Ground-state bootstrap of an anharmonic well in a magnetic field

A spinless particle of unit mass and charge moves in ℝ², with ħ = 1, in a uniform field B = 2 across the plane. H = ½(p − A)² + V, with A = ½B(−y, x) and
  V = −x² + 0.5x⁴ + 0.1y⁴ − 0.1x²y.
Bound the ground energy E₀ on both sides.

Bounds, including those on V and trial energies, are rounded outwards (lower ones down, upper ones up). Widths, growth factors and percentages come from the printed numbers, and keep two significant digits.

Expanded,
  H = 0.5p_x² + 0.5p_y² − xp_y + yp_x + 0.5x⁴ + 0.1y⁴ − 0.1x²y − 0.5x² + 0.5y².
Means are averaged over the symmetry x → −x with complex conjugation. The equations of motion are
  i[H, x] = p_x + y
  i[H, y] = p_y − x
  i[H, p_x] = p_y − 2x³ + 0.2xy + x
  i[H, p_y] = −p_x − 0.4y³ + 0.1x² − y
and stationarity gives
  O = x: ⟨p_x⟩ + ⟨y⟩ = 0
  O = p_y: −⟨p_x⟩ − 0.4⟨y³⟩ + 0.1⟨x²⟩ − ⟨y⟩ = 0
  O = xy: ⟨xp_y⟩ + ⟨yp_x⟩ − ⟨x²⟩ + ⟨y²⟩ = 0
  O = xp_x: ⟨p_x²⟩ + ⟨xp_y⟩ + ⟨yp_x⟩ − 2⟨x⁴⟩ + 0.2⟨x²y⟩ + ⟨x²⟩ = 0
  O = yp_y: ⟨p_y²⟩ − ⟨xp_y⟩ − ⟨yp_x⟩ − 0.4⟨y⁴⟩ + 0.1⟨x²y⟩ − ⟨y²⟩ = 0
No operator lowers the ground energy, so ⟨O†[H, O]⟩ ≥ 0:
  O = x − iy: −⟨xp_y⟩ + ⟨yp_x⟩ + ⟨x²⟩ + ⟨y²⟩ + 1 ≥ 0
  O = p_x + ip_y: −⟨p_x²⟩ − ⟨p_y²⟩ + 2⟨x³p_y⟩ − 0.4⟨y³p_x⟩ + 0.1⟨x²p_x⟩ − 0.2⟨xyp_y⟩ − ⟨xp_y⟩ − ⟨yp_x⟩ + 3⟨x²⟩ + 0.6⟨y²⟩ − 0.1⟨y⟩ ≥ 0
  O = p_x − ip_y: ⟨p_x²⟩ + ⟨p_y²⟩ − 2⟨x³p_y⟩ + 0.4⟨y³p_x⟩ − 0.1⟨x²p_x⟩ + 0.2⟨xyp_y⟩ + ⟨xp_y⟩ + ⟨yp_x⟩ + 3⟨x²⟩ + 0.6⟨y²⟩ − 0.1⟨y⟩ ≥ 0
  O = p_x − ix: −⟨p_x²⟩ + ⟨xp_y⟩ − ⟨yp_x⟩ − 2⟨x⁴⟩ + 0.2⟨x²y⟩ + 4⟨x²⟩ − 0.1⟨y⟩ ≥ 0
  O = p_y − iy: −⟨p_y²⟩ + ⟨xp_y⟩ − ⟨yp_x⟩ − 0.4⟨y⁴⟩ + 0.1⟨x²y⟩ − 0.4⟨y²⟩ + 1 ≥ 0
Products of x and p are Weyl-ordered.

The lowest Landau level and V ≥ −0.55, which a sum of squares proves, give E₀ ≥ 0.45. With mixed moments, H equals 0.47 + v†Gv, where the positive pivots of G's Gaussian elimination show that it is a sum of squares:
  v = (ip_y, p_x, y², x², y, ix, 1), G = [0.5, 0.478, 0.0316, −0.031, 0.527, −0.5, 0.007; 0.478, 0.5, 0, 0, 0.5, −0.499, 0; 0.0316, 0, 0.1, 0, 0, −0.017, −0.04; −0.031, 0, 0, 0.5, −0.05, 0.017, −0.506; 0.527, 0.5, 0, −0.05, 0.58, −0.525, 0.0316; −0.5, −0.499, −0.017, 0.017, −0.525, 0.512, −0.004; 0.007, 0, −0.04, −0.506, 0.0316, −0.004, 0.556], pivots ≈ 0.50, 0.043, 0.077, 0.47, 0.0073, 0.0018, 0.023
So E₀ ≥ 0.47.

By themselves, squares O†O with O above weight 2 add nothing, since their leading terms can't cancel. They count in the rows that impose both ⟨O†O⟩ ≥ 0 and ⟨O†[H, O]⟩ ≥ 0. The weights are 1 for x and y and 2 for each momentum. The table has the least and greatest ⟨H⟩ that the constraints allow, for all O up to a weight, from exactly checked semidefinite duals. The width between them is relative to E₀ − min V ≈ 1.43.

constraints | free moments | lower | upper | width | seconds
squares only | 16 | 0.49 | none | — | 0.02
both, weight 2 | 13 | 0.49 | 1.05 | 0.39 | 0.04
both, weight 3 | 27 | 0.864 | 0.953 | 0.062 | 0.1
both, weight 4 | 43 | 0.87570 | 0.8855 | 0.0069 | 0.5
both, weight 5 | 70 | 0.8758328 | 0.875863 | 2.1×10⁻⁵ | 3
both, weight 6 | 99 | 0.87583423 | 0.87583430 | 4.9×10⁻⁸ | 16

A trial state with 46 oscillator states a mode gives E₀ ≤ 0.87583425. With constraints left out at weight 4, each bound's distance from the opposite end of the best interval, [0.87583423, 0.87583425], grows by the factor in brackets:

restriction | lower | upper
momenta appear in no product | 0.816 (×450) | 1.04 (×17)
no product of two momenta | 0.8743 (×11) | 0.913 (×3.8)
no O above weight 2 mixes variables | 0.8721 (×28) | 0.913 (×3.8)
⟨O†[H, O]⟩ ≥ 0 only to weight 3, stationarity kept | 0.864 (×88) | 0.953 (×8.0)
⟨O†O⟩ only to weight 3 | 0.8695 (×47) | 0.923 (×4.9)

With ⟨H⟩ at most the trial state's energy, the constraints bound other means, beside uncertified values.

mean of | certified at weight 4 | an optimum with squares only
L = xp_y − yp_x | [0.0601, 0.0652] | 0.45
x² + y² | [0.9038, 0.9079] | 1.41
y | [0.1141, 0.1154] | 0.26
x² − y² | [0.1027, 0.1071] | 0.66
(x² + y²)² | [1.524, 1.537] | 2.08

The trial states (x + iy)ᵐ exp(−(x² + y²)/4v) have energies
  m = 0: 0.25/v + 1.8v² ≤ 0.913 at v = 0.41
  m = 1: 0.5/v − 1 + 5.4v² ≤ 1.089 at v = 0.36
At B = 0, weight 4 and a trial state put the ground energy in [0.37503, 0.37517], so the diamagnetic shift is in [0.500664, 0.500805]. Keeping the zero-field state adds B²⟨x² + y²⟩/8 ≈ 0.618, which is 23% above the shift's upper bound. In other fields, at weight 4:

B | E₀ | ⟨xp_y − yp_x⟩
1 | [0.517, 0.529] | [0.015, 0.039]
3 | [1.323, 1.335] | [0.24, 0.56]
4 | [1.779, 1.800] | [0.76, 1.44]